Free energy of the Ising antiferromagnet in a field on the bilayer square lattice

The infinite bilayer square lattice has sites A and B in each cell (x,y). The bonds are A–A(1,0), A–A(0,1), A–B, B–B(1,0), B–B(0,1) and their translates, where a bare letter means cell 0. Each site has a spin + or −, and δᵢⱼ is 1 for equal spins and 0 otherwise, while uᵢ is 1 for + and 0 for −. The Boltzmann weight has a factor (1/2)^δᵢⱼ for each bond and (3/2)^uᵢ for each site. Up to a shift of the energy's zero, that is H = −ΣJσᵢσⱼ − hΣσᵢ with βJ = −0.347 and βh = 0.203. Z sums these weights on a box of N sites with free boundaries. Bound p = lim (ln Z)/N, which is −βf per site.

Bounds are rounded outwards (lower ones down, upper ones up), and the gaps between them come from the printed numbers.

Label sublattices by x + y mod 2, and give the states +, − independent probabilities (28/29, 1/29) on A₀ and B₁; (1/17, 16/17) on A₁ and B₀. By Gibbs–Bogoliubov, p is at least any state's entropy plus its mean log weight, here 0.18686 + 0.22312 ln(1/2) + 0.51217 ln(3/2), so p ≥ 0.2398.

Order the sites by y, then x, then letter, and write the weight as a product of one factor W per site, which depends on that site and on a few earlier ones, its shield. Summing over the last site turns its W into a number R(shield), and so on backwards, so each site multiplies Z by between min R and max R. Moving a positive factor from some sites in one W to their translates in another leaves p unchanged, and can make R more even. Each site is numbered 0, and its shield 1, 2, … is the first k of its list, but always includes those before the semicolon, with which it interacts.
A: A(−1,0), A(0,−1); B(−1,0), A(1,−1), B(0,−1), B(1,−1), A(2,−1), B(2,−1), A(3,−1), A(−2,0), B(3,−1)
B: A, B(−1,0), B(0,−1); B(1,−1), B(2,−1), A(1,−1), A(−1,0), A(2,−1), B(3,−1), B(−2,0), A(3,−1)

With nothing moved, only the sites that interact with site 0 matter.
A: W = (1/2)^(δ₀₁ + δ₀₂) · (3/2)^u₀, so R(++) = 3/8 + 1 = 11/8, R(+−) = R(−+) = 3/4 + 1/2 = 5/4, R(−−) = 3/2 + 1/4 = 7/4.
B: W = (1/2)^(δ₀₁ + δ₀₂ + δ₀₃) · (3/2)^u₀, so R(+++) = 3/16 + 1 = 19/16, R(++−) = R(+−+) = R(−++) = 3/8 + 1/2 = 7/8, R(+−−) = R(−+−) = R(−−+) = 3/4 + 1/4 = 1, R(−−−) = 3/2 + 1/8 = 13/8.
Hence 5/4 × 7/8 ≤ e^(2p) ≤ 7/4 × 13/8, and 0.044 ≤ p ≤ 0.523.

At k = 2, move factors from 1 of A to 0 of A; 2 of A to 0 of A; 2 of B to 0 of B and 3 of B to 0 of B.
A: W = (1/2)^(δ₀₁ + δ₀₂) · (3/2)^u₀ · (11/12)^(2u₀ − u₁ − u₂), so R(++) = 3/8 + 144/121 = 1515/968, R(+−) = R(−+) = 11/16 + 6/11 = 217/176, R(−−) = 121/96 + 1/4 = 145/96.
B: W = (1/2)^(δ₀₁ + δ₀₂ + δ₀₃) · (3/2)^u₀ · (10/11)^(2u₀ − u₂ − u₃), so R(+++) = 3/16 + 121/100 = 559/400, R(++−) = R(+−+) = 15/44 + 11/20 = 49/55, R(+−−) = 75/121 + 1/4 = 421/484, R(−++) = 3/8 + 121/200 = 49/50, R(−+−) = R(−−+) = 15/22 + 11/40 = 421/440, R(−−−) = 150/121 + 1/8 = 1321/968.
Hence 217/176 × 421/484 ≤ e^(2p) ≤ 1515/968 × 559/400, and 0.034 ≤ p ≤ 0.392.

Next, arbitrary moved factors are optimized for each side separately, the lower one by a local search. The upper bound is then the Markov entropy decomposition, which replaces the entropy per site by that of a site given its shield. Gaps are relative to Δ = p − 0.0294, the gain over uniformly random states, which is 0.219 at the midpoint of the best bounds.
k | shield states | p ≥ | p ≤ | gap/Δ | time
2 | 12 | 0.075 | 0.377 | 138% | 0.08 s
3 | 16 | 0.075 | 0.325 | 114% | 0.08 s
4 | 32 | 0.109 | 0.306 | 90% | 0.08 s
5 | 64 | 0.153 | 0.282 | 59% | 0.1 s
7 | 256 | 0.180 | 0.268 | 40% | 0.2 s
9 | 1,024 | 0.195 | 0.260 | 30% | 0.9 s
11 | 4,096 | 0.206 | 0.257 | 23% | 16 s

No lower bound in the table beats the product state's, so the result is 0.2398 ≤ p ≤ 0.257. The Bethe approximation, 0.2478, is not excluded by the bounds. At k = 7, the upper bound is 0.523 with nothing moved, 0.377 with one-site factors, 0.273 with pairs, 0.269 with triples and 0.268 with four-site factors, as with all factors.

The local distribution that attains the k = 11 upper bound has, uncertified, ⟨δᵢⱼ⟩ = 0.140 and ⟨uᵢ⟩ = 0.516, against 0.089 and 0.512 in the product state. With the weight (3/2)^(uᵢ) changed to w^(uᵢ), the bounds on p are these.
w | product state ≥ | k = 7 ≥ | k = 7 ≤
8/7 | 0.101 | 0.039 | 0.129
5/4 | 0.146 | 0.084 | 0.175
4/3 | 0.179 | 0.118 | 0.208
3/2 | 0.239 | 0.180 | 0.268
5/3 | 0.294 | 0.236 | 0.323
2 | 0.388 | 0.335 | 0.419
3 | 0.603 | 0.563 | 0.638